The saturation field of a spin-½ Heisenberg strip with three sites, two triangles and one square per cell

Each cell n ∈ ℤ has spins aₙ, bₙ and cₙ of length ½ (ħ = 1), and

H = H₀ − h Sᶻ_total, with H₀ = Σₙ [aₙ·bₙ + aₙ·cₙ + aₙ·aₙ₊₁ + bₙ·cₙ₊₁ + cₙ·aₙ₊₁ + cₙ·bₙ₊₁].

Bracket h_sat, the least h at which the polarized state is a ground state.

Upper bounds are rounded up.

The polarized state has ⟨H₀⟩ = 1.5 per cell. A magnon (one spin lowered by a step) of momentum k costs an eigenvalue of h + T, where the Hermitian matrix T has

T_aa = −2.5 + cos k, T_bb = −1.5, T_cc = −2, T_ab = 0.5, T_ac = 0.5 (1 + e^(−ik)), T_bc = cos k.

With u = cos k, det(h + T) = h³ + uh² − 6h² − u²h − 4uh + 11h − u³ + 3u² + 4.25u − 6.25. This is h(h − 3)(h − 2) at k = 0 and h³ − 7h² + 14h − 6.5 at k = π. Over all k, the largest root in h occurs at k = π. Below it a magnon lowers the energy, so h_sat ≥ h₁ ≈ 3.66044.

For each spin let ν = ½ − Sᶻ and β = S⁺. Then, summing the quadratic form over sites, H = const + β†(h + T)β + V, with

V = Σₙ [ν(aₙ)ν(bₙ) + ν(aₙ)ν(cₙ) + ν(aₙ)ν(aₙ₊₁) + ν(bₙ)ν(cₙ₊₁) + ν(cₙ)ν(aₙ₊₁) + ν(cₙ)ν(bₙ₊₁)].

Every part is nonnegative at h₁, so h_sat = h₁ exactly.

For comparison, H is the sum of the translates of

K = (1/2) (a₁·b₁ + a₂·b₂ + a₁·c₁ + a₂·c₂) + a₁·a₂ + b₁·c₂ + c₁·a₂ + c₁·b₂ − h[(1/2) (aᶻ₁ + aᶻ₂ + bᶻ₁ + bᶻ₂ + cᶻ₁ + cᶻ₂)],

whose polarized state lies below all its states with 1, 2, 3 and 4 magnons beyond h ≈ 4.054, 3.175, 2.580 and 1.588 respectively (no larger number needs more than the highest of these), so h_sat ≤ 4.054. Adding to K the best terms that cancel between translates gives 3.66045.

With coupling g on cₙ·bₙ₊₁, the cluster b₁…c₃ confirms each h₁ as h_sat to 0.00001:

g | h₁ | reached at
−1 | (4 + √10)/2 ≈ 3.5811 | k = π
0.25 | (17 + √141)/8 ≈ 3.6093 | k = π
0.5 | 3.6208 | k = π
1.5 | 3.7575 | k = π
2 | 4 | k = π
3 | 4.8489 | k = π